Raising a lower bound a few operators at a time: one C=O bond and one lone pair of maleimide with its C5–O6 bond stretched to 1.35 Å

Maleimide (C₄H₃NO₂, SMILES O=C1C=CC(=O)N1, with its heavy atoms numbered from the left), with its C5–O6 bond stretched from 1.20 to 1.35 Å. It lies in the xy plane. We keep 6 electrons in 5 atom-centred combinations of RHF/6-31G orbitals, and freeze the other 44. They are 1 = sp(C5→O6), 2 = sp(O6→C5), 3 = p(O6), 4 = pz(C5), 5 = pz(O6).

Let a_p and b_p remove an up and a down electron from orbital p, and E_pq = a_p†a_q + b_p†b_q. Then H = Σ h_pq E_pq + ½ Σ (pq|rs) (E_pq E_rs − δ_qr E_ps) is defined by these rounded integrals, with h_pq = h_qp and (pq|rs) = (qp|rs) = (rs|pq). Any others are set to zero. That can drop small repulsion integrals, apart from their mean field, which we add to h. With that and the rounding, this H is only a model of the active space. Energies are in millihartree.
h11 = −2921, h22 = −4141, h33 = −3554, h44 = −2230, h55 = −3548, h12 = −548, h13 = 1, h23 = 1, h45 = −127
(11|11) = 806, (11|22) = 554, (11|33) = 439, (11|44) = 598, (11|55) = 432, (22|22) = 1051, (22|33) = 767, (22|44) = 386, (22|55) = 775, (33|33) = 743, (33|44) = 329, (33|55) = 680, (44|44) = 585, (44|55) = 331, (55|55) = 767
(12|12) = 16, (13|13) = 10, (14|14) = 72, (15|15) = 5, (23|23) = 71, (24|24) = 2, (25|25) = 71, (35|35) = 37, (45|45) = 5
(11|12) = 36, (22|12) = 2, (22|45) = −3, (33|12) = −8, (33|45) = −5, (44|12) = 13, (44|45) = −8, (55|12) = −10, (55|45) = −6
(12|45) = 5, (13|23) = 8, (14|15) = 9, (14|24) = 4, (14|25) = 18, (15|24) = 2, (15|25) = 4, (24|25) = 3

E₀ is the lowest energy of this finite-basis H for 6 electrons with total spin 0. ⟨H⟩ is linear in the moments γ_pq = ⟨E_pq⟩ and Γ(pq|rs) = ⟨E_pq E_rs⟩ − δ_qr γ_ps, the spin-free one- and two-electron reduced density matrices (RDMs). As H is real, we can take the state to be real, with γ_pq = γ_qp and Γ(pq|rs) = Γ(rs|pq) = Γ(qp|sr). Minimizing ⟨H⟩ over all values of the moments that meet a chosen set of necessary conditions is a semidefinite program, and gives a lower bound (the variational 2-RDM method, or bootstrap).

Our operators are the excitations E_pq, the triplet excitations M_pq = √6 b_p†a_q, the singlet pairs S_pq = b_q a_p + b_p a_q, the triplet pairs T_pq = √6 a_q a_p, the hole pairs S† and T†, and c_p = √2 a_p and c†. The square roots only clear fractions. Averaging a state over all directions of its spin leaves γ and Γ unchanged, so we always do so, for trial states too. Then γ and Γ determine the averages of our operators' products. Normal ordering gives
⟨E_pq†E_rs⟩ = δ_pr γ_qs + Γ(qp|rs)
⟨S_pq†S_rs⟩ = Γ(pr|qs) + Γ(ps|qr)
⟨T_pq†T_rs⟩ = Γ(pr|qs) − Γ(ps|qr)
For holes, add 2δ_pq w_rs + 2δ_rs w_pq − δ_ps w_rq − δ_rq w_ps to each Γ(pq|rs), where w = δ − γ.

The N-representability conditions that we impose are:
- Sum rules, two for the number of electrons and one for the total spin: Σ γ_pp = 6, Σ_r Γ(pq|rr) = 5γ_pq and Σ_r Γ(pr|rq) = −γ_pq.
- Box bounds: 0 ≤ γ_pp ≤ 2, 0 ≤ Γ(pp|qq) ≤ 4, and any other γ is within ±1 and Γ within ±2.
- ⟨A†A⟩ ≥ 0 for each single operator A above.
- The square O†O has ⟨O†O⟩ ≥ 0 for every real combination O of the operators in a chosen basis, so that their moment matrix ⟨A†B⟩ is positive semidefinite. It has a block for each type of operator, and the constant 1 counts as type E. Complete blocks give the P (S, T), Q (S†, T†) and G (E, M) conditions.

This H is small enough to diagonalize, so we do that first. To make a trial state, we take the main kets of the exact lowest state, and optimize and round their amplitudes. This trial state, which we don't normalize, gives an upper bound. In its kets, pq creates the singlet pair a_p†b_q† + a_q†b_p†, and pp creates a_p†b_p†.
ψ = 100|12 33 55⟩ + 91|22 33 45⟩ + 87|11 33 55⟩ + 84|12 33 45⟩ + 84|22 33 55⟩ + 51|11 33 45⟩ + 42|22 33 44⟩ + 28|12 33 44⟩ + 14|11 33 44⟩ + 7|14 25 33⟩ − 6|11 22 33⟩ − 4|11 22 55⟩ − 3|33 44 55⟩
Its energy is U ≈ −13104.538, and its correlation energy, counted from the determinant of its most occupied natural orbitals, is 64. The orbitals hold 0.86, 1.14, 2.00, 0.64 and 1.36 electrons. By the gap we mean U minus the lower bound, and by a gain or loss a rise or fall of the lower bound. We also solve with complete blocks beforehand, and use that bound and E₀ to judge our progress and decide when to stop.

We start from 25 operators, and add 6 by a quick search that, after each solve, takes the candidate with the highest estimated gain per operator. That gives this basis:
Complete blocks: M
Block E: 1, E11, E12, E21, E22, E44
The bound is then −13133.11.

At each step we look for single operators or small groups that would rule out the current minimizer, and shortlist them, mainly by cheap estimates that use ψ. We try each candidate by solving again, and keep the one that raises the bound most per operator. Those that we show or work through are picked afterwards: the winner, and a sample that favours large gains and violations. Choices are made before rounding, and ties or very near ties are broken arbitrarily. Gains, losses and computed bounds follow from the rounded gaps, so a very small gain or loss shows as zero. Moments, matrix entries, weights and other diagnostics are each rounded from unrounded values, so they can disagree in the last digits, or show as zero when small. Numbers are computed in floating point unless they are called proved. Proved bounds are rounded outwards, and the windows between them come from the printed numbers, as do percentages. By the minimizer we mean the optimal moments, taken near their analytic centre if they aren't unique.

In tables, O combines the new operators, and perhaps some already in the basis, so that its square has a negative average at the minimizer.

Steps 1 and 2, showing only what we keep:
step | gap | add | O | ⟨O†O⟩ | in ψ | gain
1 | 28.57 | E54 | E44 − 0.8 E22 + 0.8 E54 − 0.4 E12 | −0.076 | 0.030 | 3.39
2 | 25.18 | T12†, T45† | T12† + T45† | −0.25 | 0.001 | 7.04

The dual solution is a certificate: it writes ⟨H⟩ as the bound plus nonnegative terms, such as weighted squares. A term's slack is its value in ψ, so the slacks add up to the gap and show where the bound, or ψ, falls short. In a tight certificate, an operator's square can therefore have a large weight only if the operator nearly annihilates ψ. A certificate's split into squares isn't unique, so squares that we quote in different places can come from different splits. If a square averages to −v at the minimizer, forcing it up to zero should raise the bound by about kv²/2, where k is its stiffness. A new operator often gains more than that, since it allows other squares too. One extra solve gives the stiffness of every square: 1/k = gᵀ(∇²Φ)⁻¹g, where g is the gradient of that average with respect to the independent moments, and Φ = −μ Σ log det is the interior-point solver's barrier, summed over the blocks and scalar inequalities, at the central path's point with μ = gap/200.

Step 3. The gap is 18.14. We try 22 candidates, and show 10.
Terms with most slack, taking at most one from each block: the square of M54 + 0.89 M45 + 0.88 M22 − 0.75 M21 + … with weight 18 has 3.3; the square of E11 + 0.83 E44 + 0.76 E21 − 1.29 + … with weight 181 has 2.7.
(a) The minimizer has Γ(22|44) = 0.85 (0.81 in ψ) and Γ(22|22) = 0.559 (0.591 in ψ). For A = E22, B = E44, C = E21 and D = E45,
⟨A†A⟩ = γ22 + Γ(22|22) = 1.7028
⟨A†B⟩ = Γ(22|44) = 0.8537, ⟨B†B⟩ = γ44 + Γ(44|44) = 0.7591
⟨A†C⟩ = γ12 + Γ(12|22) = 1.5066, ⟨B†C⟩ = Γ(12|44) = 0.6094, ⟨C†C⟩ = γ11 + Γ(12|21) = 1.4390
⟨A†D⟩ = Γ(22|45) = 0.989, ⟨B†D⟩ = γ45 + Γ(44|45) = 1.076, ⟨C†D⟩ = Γ(12|45) = 0.753, ⟨D†D⟩ = γ55 + Γ(45|54) = 1.909
So O = A − 0.9B − 0.8C + 0.3D has ⟨O†O⟩ = −0.0083, against 0.044 in ψ.
Adding E45 would give the enlarged matrix the lowest eigenvalue −0.012, whose eigenvector's square has stiffness 24000, which suggests a gain of 1.7. It gains 3.96.
(b) The minimizer has γ44 = 0.68 (0.64 in ψ) and Γ(24|42) = −0.30 (−0.36 in ψ; coefficient 2 in ⟨H⟩, counting every term with this moment). For A = T24†, B = T15† and C = T14†,
⟨A†A⟩ = 6 − 3γ22 − 3γ44 + Γ(22|44) − Γ(24|42) = 1.68
⟨A†B⟩ = Γ(12|54) − Γ(14|52) = 1.42, ⟨B†B⟩ = 6 − 3γ11 − 3γ55 + Γ(11|55) − Γ(15|51) = 1.15
⟨A†C⟩ = −3γ12 + Γ(12|44) − Γ(14|42) = −1.92, ⟨B†C⟩ = −3γ45 + Γ(11|45) − Γ(14|51) = −1.44, ⟨C†C⟩ = 6 − 3γ11 − 3γ44 + Γ(11|44) − Γ(14|41) = 2.27
So O = A − 0.7B + 0.4C has ⟨O†O⟩ = −0.11, against 0.013 in ψ.
Adding T14†, T15† and T24† would give eigenvalue −0.066 and stiffness 860, so we expect 1.9. They gain 2.25, though none of them helps alone.
Gains from other candidates: E14, E15 and E25 → 3.37; E14 and E25 → 2.61; E41, E42 and E52 → 4.74; E41 and E52 → 3.01; S14 and S24 → 0.96; S11†, S33† and S55† → 2.45; S12†, S22† and S33† → 2.11; S22†, S33† and S55† → 3.34.
We keep E45, which moves an electron from pz(O6) to pz(C5). The operator E45 − 1.5 E44 takes an electron from the antibonding combination of pz(O6) and pz(C5), φ5 − 1.5φ4 (where φ_p is orbital p), which holds only 0.06 electrons. So its square averages to only 0.31 in ψ, against 1.9 for E45 alone. The new certificate has E45 in the square of E44 + 0.67 E11 − 0.17 E45 + 0.07 E22 − 1.71 + …, with weight 275, and its cross terms with E45 supply all of the coefficient −6 of Γ(22|45) in ⟨H⟩.

Step 4. The gap is 14.18. We try 22 candidates, and show 8.
(a) The minimizer has Γ(14|41) = −0.393 (−0.27 in ψ; coefficient 72 in ⟨H⟩), Γ(11|44) = 0.505, Γ(12|44) = 0.609, Γ(14|42) = −0.319, Γ(22|44) = 0.83 and Γ(24|42) = −0.27. For O = S14 − 0.5 S24,
⟨O†O⟩ = [Γ(11|44) + Γ(14|41)] + 0.25[Γ(22|44) + Γ(24|42)] − [Γ(12|44) + Γ(14|42)] = 0.112 + 0.140 − 0.290 = −0.038, against 0.016 in ψ.
Adding S14 and S24 would give eigenvalue −0.031 and stiffness 3700, so we expect 1.8. They gain 1.37.
(b) The minimizer has Γ(25|52) = −0.87 (−0.78 in ψ; coefficient 71 in ⟨H⟩), γ11 = 0.86, γ22 = 1.14 and Γ(14|52) = −0.416. For O = E52 + 0.8 E41,
⟨O†O⟩ = [γ22 + Γ(25|52)] + 0.64[γ11 + Γ(14|41)] + 1.6Γ(14|52) = 0.270 + 0.299 − 0.666 = −0.097, against 0.013 in ψ.
Adding E41 and E52 would give eigenvalue −0.058 and stiffness 2600, so we expect 4.4. They gain 3.12, though neither helps alone.
Gains from other candidates: E14 and E25 → 2.91; E41, E42 and E52 → 3.92; S15† and S25† → 0.92; S33† and S55† → 0.69; T15, T24 and T25 → 1.03; T14†, T15† and T24† → 1.88.
We keep E41 and E52. To see why E52 and E41 go together, note that E52|22 33 45⟩ = −E41|12 33 55⟩. These kets have amplitudes 91 and 100 in ψ, so they cancel in E52 + 0.91 E41. Its square averages to 0.023 in ψ, against 0.37 for E52 alone. The new certificate has E41 in the square of E52 + 0.8 E41, with weight 70.

Step 5. The gap is 11.06. We try 22 candidates.
The off-diagonal moments that lower the minimizer's energy most, relative to ψ, are Γ(23|23) = −0.06 (−0.01 in ψ; coefficient 71 in ⟨H⟩), Γ(14|14) = −0.06 (−0.01 in ψ; coefficient 72 in ⟨H⟩) and Γ(14|41) = −0.31 (−0.27 in ψ; coefficient 72 in ⟨H⟩).
As a check, we then solve for each operator not yet in block E, with these gains: E13 → 0.00; E14 → 0.00; E15 → 0.00; E23 → 0.00; E24 → 0.01; E25 → 0.02; E31 → 0.00; E32 → 0.00; E33 → 0.24; E34 → 0.00; E35 → 0.00; E42 → 0.80; E43 → 0.00; E51 → 0.94; E53 → 0.00; E55 → 0.24.
The same check in block T† gives only gains that round to zero.
The best of these is also the best of our candidates. We keep E51, which moves an electron from sp(C5→O6) to pz(O6). The operator E51 − 0.9 E52 takes an electron from the antibonding combination of sp(C5→O6) and sp(O6→C5), φ1 − 0.9φ2, which holds only 0.03 electrons. So its square averages to only 0.012 in ψ, against 0.28 for E51 alone. The new certificate has E51 in the square of E52 + 0.54 E41 − 0.34 E51, with weight 113.

Step 6. The gap is 10.12. We try 22 candidates, and show 8.
Terms with most slack: the square of M41 − 0.8 M25 + 0.72 M52 − 0.63 M14 + … with weight 23 has 2.1; the square of E11 + 0.92 E44 + 0.66 E21 − 1.37 + … with weight 251 has 1.1.
(a) The minimizer has Γ(33|33) = 1.985 (2.000 in ψ) and Γ(13|23) = 0.05 (0.01 in ψ; coefficient 16 in ⟨H⟩). For A = S33† and B = S12†,
⟨A†A⟩ = 4 − 4γ33 + 2Γ(33|33) = 0
⟨A†B⟩ = 2Γ(13|23) = 0.104, ⟨B†B⟩ = 2 − γ11 − γ22 + Γ(11|22) + Γ(12|21) = 1.16
So O = A − 0.1B has ⟨O†O⟩ = −0.0092, against 0.0081 in ψ.
Adding S12† and S33† would give eigenvalue −0.0092 and stiffness 4300, so we expect 0.18. They gain 0.09.
(b) The minimizer has Γ(14|14) = −0.06 (−0.01 in ψ; coefficient 72 in ⟨H⟩) and Γ(14|41) = −0.31 (−0.27 in ψ; coefficient 72 in ⟨H⟩). For A = E14, B = E24, C = E41 and D = E42,
⟨A†A⟩ = γ44 + Γ(14|41) = 0.341
⟨A†B⟩ = Γ(14|42) = −0.3170, ⟨B†B⟩ = γ44 + Γ(24|42) = 0.310
⟨A†C⟩ = Γ(14|14) = −0.0601, ⟨B†C⟩ = Γ(14|24) = −0.0365, ⟨C†C⟩ = γ11 + Γ(14|41) = 0.546
⟨A†D⟩ = Γ(14|24) = −0.037, ⟨B†D⟩ = Γ(24|24) = −0.046, ⟨C†D⟩ = γ12 + Γ(14|42) = 0.640, ⟨D†D⟩ = γ22 + Γ(24|42) = 0.799
So O = A + B + 0.7C − 0.4D has ⟨O†O⟩ = −0.015, against 0.051 in ψ.
Adding E14, E24 and E42 would give eigenvalue −0.024 and stiffness 5600, so we expect 1.6. They gain 2.31, and separately they gain 0.07, 0.08 and 0.44.
Gains from other candidates: E15, E24 and E25 → 1.31; E42 → 0.44; S22†, S33† and S55† → 1.80; S33†, S45† and S55† → 0.74; S33† and S55† → 0.55; T14†, T24† and T25† → 0.07.
We keep E14, E24 and E42. The operator E42 − 1.2 E41 takes an electron from the antibonding combination of sp(O6→C5) and sp(C5→O6), φ2 − 1.2φ1, which holds only 0.03 electrons. So its square averages to only 0.055 in ψ, against 0.78 for E42 alone. The new certificate has E42 in the square of E41 + 0.65 E24 + 0.62 E14 − 0.46 E42 + …, with weight 89.

Step 7. The gap is 7.81. We try 22 candidates, and show 8.
Off the diagonal, the energy is lowered most by Γ(23|23) = −0.06 (−0.01 in ψ; coefficient 71 in ⟨H⟩), Γ(25|25) = −0.045 (−0.015 in ψ; coefficient 71 in ⟨H⟩) and Γ(14|14) = −0.041 (−0.012 in ψ; coefficient 72 in ⟨H⟩).
The minimizer has Γ(35|35) = −0.039 (0.00 in ψ; coefficient 37 in ⟨H⟩), Γ(23|23) = −0.062 (−0.01 in ψ; coefficient 71 in ⟨H⟩), γ22 = 1.14, γ33 = 1.993, γ55 = 1.353, Γ(22|22) = 0.57, Γ(25|25) = −0.04, Γ(33|33) = 1.990 and Γ(55|55) = 0.78. For O = S33† + 0.5 S55† + 0.3 S22†,
⟨O†O⟩ = [4 − 4γ33 + 2Γ(33|33)] + 0.25[4 − 4γ55 + 2Γ(55|55)] + 0.09[4 − 4γ22 + 2Γ(22|22)] + 2Γ(35|35) + 1.2Γ(23|23) + 0.6Γ(25|25) = 0.008 + 0.037 + 0.052 − 0.078 − 0.074 − 0.024 = −0.079, against 0.079 in ψ.
Adding S22†, S33† and S55† would give eigenvalue −0.064 and stiffness 580, so we expect 1.2. They gain 2.09.
Other candidates:
add | lowest eigenvector of the enlarged matrix | eigenvalue −v | eigenvector's square in ψ | k | kv²/2 | gain
E15 | 0.7 E14 + 0.5 E24 − 0.4 E52 − 0.1 E15 + … | −0.0023 | 0.0020 | 40000 | 0.11 | 0.19
E55 | 0.6 E55 − 0.5 E22 − 0.4 E11 + 0.3 E44 + … | −0.0043 | 0.0023 | 7000 | 0.06 | 0.15
S11, S44, S45 | 0.9 S44 − 0.3 S45 + 0.1 S11 | −0.011 | 0.010 | 2500 | 0.15 | 0.20
S22†, S33† | S33† + 0.2 S22† | −0.019 | 0.021 | 1600 | 0.29 | 0.54
S33†, S45†, S55† | 0.7 S55† + 0.7 S33† + 0.2 S45† | −0.054 | 0.0080 | 950 | 1.4 | 0.83
S45†, S55† | 0.9 S55† + 0.3 S45† | −0.0023 | 0.0059 | 1200 | <0.01 | 0.00
T34†, T35† | 0.9 T35† − 0.4 T34† | −0.0023 | 0.00018 | 6300 | 0.02 | 0.05
We keep S22†, S33† and S55†.

Step 8. The gap is 5.72. We try 20 candidates.
Terms with most slack: the square of M25 − 0.75 M52 + 0.63 M15 + 0.58 M51 + … with weight 18 has 1.2; the square of E44 + 0.88 E11 + 0.62 E21 − 1.27 + … with weight 248 has 0.9.
Off the diagonal, the energy is lowered most by Γ(25|25) = −0.041 (−0.015 in ψ; coefficient 71 in ⟨H⟩), Γ(14|14) = −0.037 (−0.012 in ψ; coefficient 72 in ⟨H⟩), Γ(23|23) = −0.030 (−0.008 in ψ; coefficient 71 in ⟨H⟩) and Γ(14|41) = −0.281 (−0.272 in ψ; coefficient 72 in ⟨H⟩).
As a check, we then solve for each operator not yet in block E, with these gains: E13 → 0.00; E15 → 0.31; E23 → 0.00; E25 → 0.22; E31 → 0.00; E32 → 0.00; E33 → 0.20; E34 → 0.00; E35 → 0.00; E43 → 0.00; E53 → 0.00; E55 → 0.20.
And for each not yet in block S†: S11† → 0.06; S12† → 0.47; S13† → 0.00; S14† → 0.00; S15† → 0.00; S23† → 0.00; S24† → 0.00; S25† → 0.00; S34† → 0.00; S35† → 0.00; S44† → 0.00; S45† → 0.09.
The same check in block T† gives only gains that round to zero.
The best of these is also the best of our candidates. We keep S12†, which puts a singlet pair into sp(C5→O6) and sp(O6→C5). The operator S12† + 1.2 S22† puts an electron into the bonding combination of sp(C5→O6) and sp(O6→C5), φ1 + 1.2φ2, which already holds 1.98 electrons. So its square averages to only 0.042 in ψ, against 1.1 for S12† alone. The new certificate has S12† in the square of S22† + 0.72 S33† + 0.64 S12† + 0.37 S55†, with weight 12.

Step 9. The gap is 5.25. We try 19 candidates, and show 11.
Slack in each block or other part of the certificate, leaving out any that rounds to zero: E 2.3, M 1.9, S† 0.8, T† 0.3.
(a) The minimizer has Γ(14|42) = −0.318 (−0.312 in ψ; coefficient 8 in ⟨H⟩) and Γ(14|41) = −0.278 (−0.272 in ψ; coefficient 72 in ⟨H⟩). For A = E14, B = E24, C = E15 and D = E52,
⟨A†A⟩ = γ44 + Γ(14|41) = 0.3711
⟨A†B⟩ = Γ(14|42) = −0.3179, ⟨B†B⟩ = γ44 + Γ(24|42) = 0.2806
⟨A†C⟩ = γ45 + Γ(14|51) = 0.4875, ⟨B†C⟩ = Γ(15|42) = −0.381, ⟨C†C⟩ = γ55 + Γ(15|51) = 0.776
⟨A†D⟩ = Γ(14|25) = 0.036, ⟨B†D⟩ = Γ(24|25) = 0.008, ⟨C†D⟩ = Γ(15|25) = 0.013, ⟨D†D⟩ = γ22 + Γ(25|52) = 0.37
So O = A + 0.8B − 0.2C − 0.11D has ⟨O†O⟩ = −0.0043, against 0.0043 in ψ.
Adding E15 would give eigenvalue −0.0038 and stiffness 33000, so we expect 0.24. It gains 0.32.
(b) The minimizer has Γ(55|55) = 0.782 (0.805 in ψ). For A = S55†, B = S45† and C = S22†,
⟨A†A⟩ = 4 − 4γ55 + 2Γ(55|55) = 0.1566
⟨A†B⟩ = −2γ45 + 2Γ(45|55) = −0.4170, ⟨B†B⟩ = 2 − γ44 − γ55 + Γ(44|55) + Γ(45|54) = 1.136
⟨A†C⟩ = 2Γ(25|25) = −0.073, ⟨B†C⟩ = 2Γ(24|25) = 0.017, ⟨C†C⟩ = 4 − 4γ22 + 2Γ(22|22) = 0.57
So O = A + 0.36B + 0.1C has ⟨O†O⟩ = −0.0041, against 0.0066 in ψ.
Adding S45† would give eigenvalue −0.019 and stiffness 1400, so we expect 0.25. It gains 0.32.
Gains from other candidates: E25 → 0.23; E33 → 0.15; E35 → 0.00; E55 → 0.15; S11, S44 and S45 → 0.10; S22, S44 and S45 → 0.03; S44† → 0.13; T13† and T23† → 0.03; T23† → 0.00.
We keep E15, which moves an electron from pz(O6) to sp(C5→O6). The operator E15 − 1.5 E14 takes an electron from the antibonding combination of pz(O6) and pz(C5), φ5 − 1.5φ4, which holds only 0.06 electrons. So its square averages to only 0.14 in ψ, against 0.78 for E15 alone. The new certificate has E15 in the square of E14 + 0.84 E24 + 0.69 E51 − 0.38 E52 − 0.14 E15 + …, with weight 62, and its cross terms with E15 supply 6.8 of the coefficient 8 of Γ(15|25) in ⟨H⟩.

Step 10. The gap is 4.93. We try 21 candidates, and show 11.
(a) The minimizer has Γ(44|44) = 0.0754 (0.082 in ψ), Γ(14|14) = −0.035 (−0.012 in ψ; coefficient 72 in ⟨H⟩), Γ(11|11) = 0.29, Γ(14|15) = −0.011, Γ(44|45) = 0.2084, Γ(44|55) = 0.570 and Γ(45|54) = 0.568. For O = S44 − 0.4 S45 + 0.1 S11,
⟨O†O⟩ = 2Γ(44|44) + 0.16[Γ(44|55) + Γ(45|54)] + 0.02Γ(11|11) − 1.6Γ(44|45) + 0.4Γ(14|14) − 0.16Γ(14|15) = 0.1508 + 0.1821 + 0.0058 − 0.3334 − 0.0140 + 0.0018 = −0.0069, against 0.0082 in ψ.
Adding S11, S44 and S45 would give eigenvalue −0.0074 and stiffness 3400, so we expect 0.09. They gain 0.12.
(b) The minimizer has Γ(25|25) = −0.040 (−0.015 in ψ; coefficient 71 in ⟨H⟩) and Γ(55|55) = 0.782 (0.805 in ψ). For A = S55†, B = S22†, C = S12† and D = S45†,
⟨A†A⟩ = 4 − 4γ55 + 2Γ(55|55) = 0.152
⟨A†B⟩ = 2Γ(25|25) = −0.079, ⟨B†B⟩ = 4 − 4γ22 + 2Γ(22|22) = 0.575
⟨A†C⟩ = 2Γ(15|25) = 0.046, ⟨B†C⟩ = −2γ12 + 2Γ(12|22) = −0.796, ⟨C†C⟩ = 2 − γ11 − γ22 + Γ(11|22) + Γ(12|21) = 1.13
⟨A†D⟩ = −2γ45 + 2Γ(45|55) = −0.411, ⟨B†D⟩ = 2Γ(24|25) = 0.007, ⟨C†D⟩ = Γ(14|25) + Γ(15|24) = 0.075, ⟨D†D⟩ = 2 − γ44 − γ55 + Γ(44|55) + Γ(45|54) = 1.14
So O = A + 0.7B + 0.4C + 0.3D has ⟨O†O⟩ = −0.028, against 0.019 in ψ.
Adding S45† would give eigenvalue −0.019 and stiffness 1100, so we expect 0.20. It gains 0.40.
Gains from other candidates: E25 → 0.27; E33 → 0.17; E35 → 0.00; E55 → 0.17; S44 and S45 → 0.02; S11† → 0.33; S13† → 0.00; S44† → 0.16; T14†, T15† and T24† → 0.02.
We keep S45†, which puts a singlet pair into pz(C5) and pz(O6). Note that S55†|12 33 44⟩ = −S45†|12 33 45⟩. These kets have amplitudes 28 and 84 in ψ, so they cancel in S55† + 0.33 S45†. Its square averages to 0.0090 in ψ, against 0.17 for S55† alone. The new certificate has S45† in the square of S55† + 0.51 S22† + 0.34 S45† + 0.29 S12† + …, with weight 24.

Step 11. The gap is 4.53. We try 20 candidates, and show 10.
(a) The minimizer has γ44 = 0.649 (0.638 in ψ). For A = T24†, B = T15† and C = T14†,
⟨A†A⟩ = 6 − 3γ22 − 3γ44 + Γ(22|44) − Γ(24|42) = 1.8045
⟨A†B⟩ = Γ(12|54) − Γ(14|52) = 1.4377, ⟨B†B⟩ = 6 − 3γ11 − 3γ55 + Γ(11|55) − Γ(15|51) = 1.182
⟨A†C⟩ = −3γ12 + Γ(12|44) − Γ(14|42) = −1.9647, ⟨B†C⟩ = −3γ45 + Γ(11|45) − Γ(14|51) = −1.495, ⟨C†C⟩ = 6 − 3γ11 − 3γ44 + Γ(11|44) − Γ(14|41) = 2.242
So O = A − 0.7B + 0.4C has ⟨O†O⟩ = −0.0049, against 0.013 in ψ.
Adding T14†, T15† and T24† would give eigenvalue −0.0031 and stiffness 6800, so we expect 0.03. They gain 0.04, though none of them helps alone.
(b) The minimizer has γ55 = 1.352 (1.361 in ψ) and Γ(14|52) = −0.459 (−0.455 in ψ; coefficient 36 in ⟨H⟩). For A = E25, B = E14 and C = E15,
⟨A†A⟩ = γ55 + Γ(25|52) = 0.5775
⟨A†B⟩ = Γ(14|52) = −0.4592, ⟨B†B⟩ = γ44 + Γ(14|41) = 0.373
⟨A†C⟩ = Γ(15|52) = −0.650, ⟨B†C⟩ = γ45 + Γ(14|51) = 0.485, ⟨C†C⟩ = γ55 + Γ(15|51) = 0.775
So O = A + 0.7B + 0.4C has ⟨O†O⟩ = −0.0070, against 0.0016 in ψ.
Adding E25 would give eigenvalue −0.0063 and stiffness 13000, so we expect 0.26. It gains 0.35.
(c) The minimizer has Γ(13|13) = −0.04 (−0.01 in ψ; coefficient 10 in ⟨H⟩). For A = S33† and B = S11†,
⟨A†A⟩ = 4 − 4γ33 + 2Γ(33|33) = 0.0058
⟨A†B⟩ = 2Γ(13|13) = −0.090, ⟨B†B⟩ = 4 − 4γ11 + 2Γ(11|11) = 1.15
So O = A + 0.08B has ⟨O†O⟩ = −0.0012, against 0.0058 in ψ.
Adding S11† would give eigenvalue −0.0079 and stiffness 1200, so we expect 0.04. It gains 0.06.
Gains from other candidates: E31 → 0.00; E55 → 0.13; S11, S44 and S45 → 0.08; S44, S45 and S55 → 0.13; S11† and S44† → 0.19; S23† → 0.00; S44† → 0.08.
We keep E25, which moves an electron from pz(O6) to sp(O6→C5). Note that E14|22 33 45⟩ = −E25|12 33 55⟩. These kets have amplitudes 91 and 100 in ψ, so they cancel in E14 + 0.91 E25. Its square averages to 0.021 in ψ, against 0.37 for E14 alone. The new certificate has E25 in the square of E25 + 0.8 E14 − 0.49 E51 + 0.24 E52 + …, with weight 61, and its cross terms with E25 supply 29 of the coefficient 71 of Γ(25|25) in ⟨H⟩.

Steps 12 to 14, showing only what we keep:
step | gap | add | O | ⟨O†O⟩ | in ψ | gain
12 | 4.18 | E33 | E44 + 0.6 E54 + 0.3 E33 − 0.2 E21 − 0.2 E45 − 1.4 | −0.0012 | 0.0031 | 0.29
13 | 3.89 | S11†, S44† | S33† + 0.5 S11† + 0.47 S12† + 0.05 S44† | −0.015 | 0.015 | 0.57
14 | 3.32 | S11, S12, S44, S45 | S44 + 0.7 S11 − 0.5 S12 − 0.3 S45 | −0.044 | 0.012 | 0.55

With 24 operators added, the bound is −13107.312 and the gap is 2.774. We stop here to keep the program small.

To judge what completing one block would gain, we can add up kv²/2 over the negative eigenvectors that it would have at the last minimizer:
block | lowest eigenvalue | Σ kv²/2 | gain
E | −0.0032 | 0.001 | 0.182
S | −0.012 | 0.38 | 0.498
S† | −0.00074 | 0.011 | 0.038
T | 0.0032 | 0 | 0.000
T† | −0.0012 | <0.001 | 0.015
Completing every block, which gives all of P, Q and G, would leave a gap of 2.084. Adding the T1 and T2 conditions as well, ⟨O†O + OO†⟩ ≥ 0 for every cubic O, would leave 0.327.

To see which of the first 13 choices still matter, we take each out of the final basis in turn:
operators | gain when added | loss if removed now
E54 | 3.39 | 6.95
T12†, T45† | 7.04 | 0.70
E45 | 3.96 | 3.40
E41, E52 | 3.12 | 2.63
E51 | 0.94 | 1.88
E14, E24, E42 | 2.31 | 3.67
S22†, S33†, S55† | 2.09 | 3.46
S12† | 0.47 | 1.24
E15 | 0.32 | 0.87
S45† | 0.40 | 0.72
E25 | 0.35 | 0.71
E33 | 0.29 | 0.44
S11†, S44† | 0.57 | 0.95

The sum-of-squares certificate for the conditions that we chose, rounded to rational numbers and verified in exact arithmetic, proves E₀ ≥ −13107.313. These are some of its main squares:
weight | operator | slack
393 | E11 + 0.74 E44 + 0.44 E21 − 2.12 + … | 0.59
261 | E22 − 0.57 E21 + 0.34 E12 − 1.51 + … | 0.32
148 | M22 + 0.56 M55 + 0.53 M11 + 0.47 M44 + … | 0.16
133 | E25 + 0.55 E14 + 0.39 E15 − 0.31 E51 + … | 0.19
49 | M11 + 0.76 M21 + 0.5 M54 + 0.48 M44 + … | 0.07
37 | S12† + 0.64 S22† + 0.56 S11† + 0.41 S45† + … | 0.06

With the trial state, we have proved −13107.313 ≤ E₀ ≤ −13104.538, a window of 2.775, or 4.3% of ψ's correlation energy. Our earlier diagonalization gave E₀ ≈ −13104.807, so the lower bound is off by 2.506 and the upper by 0.269.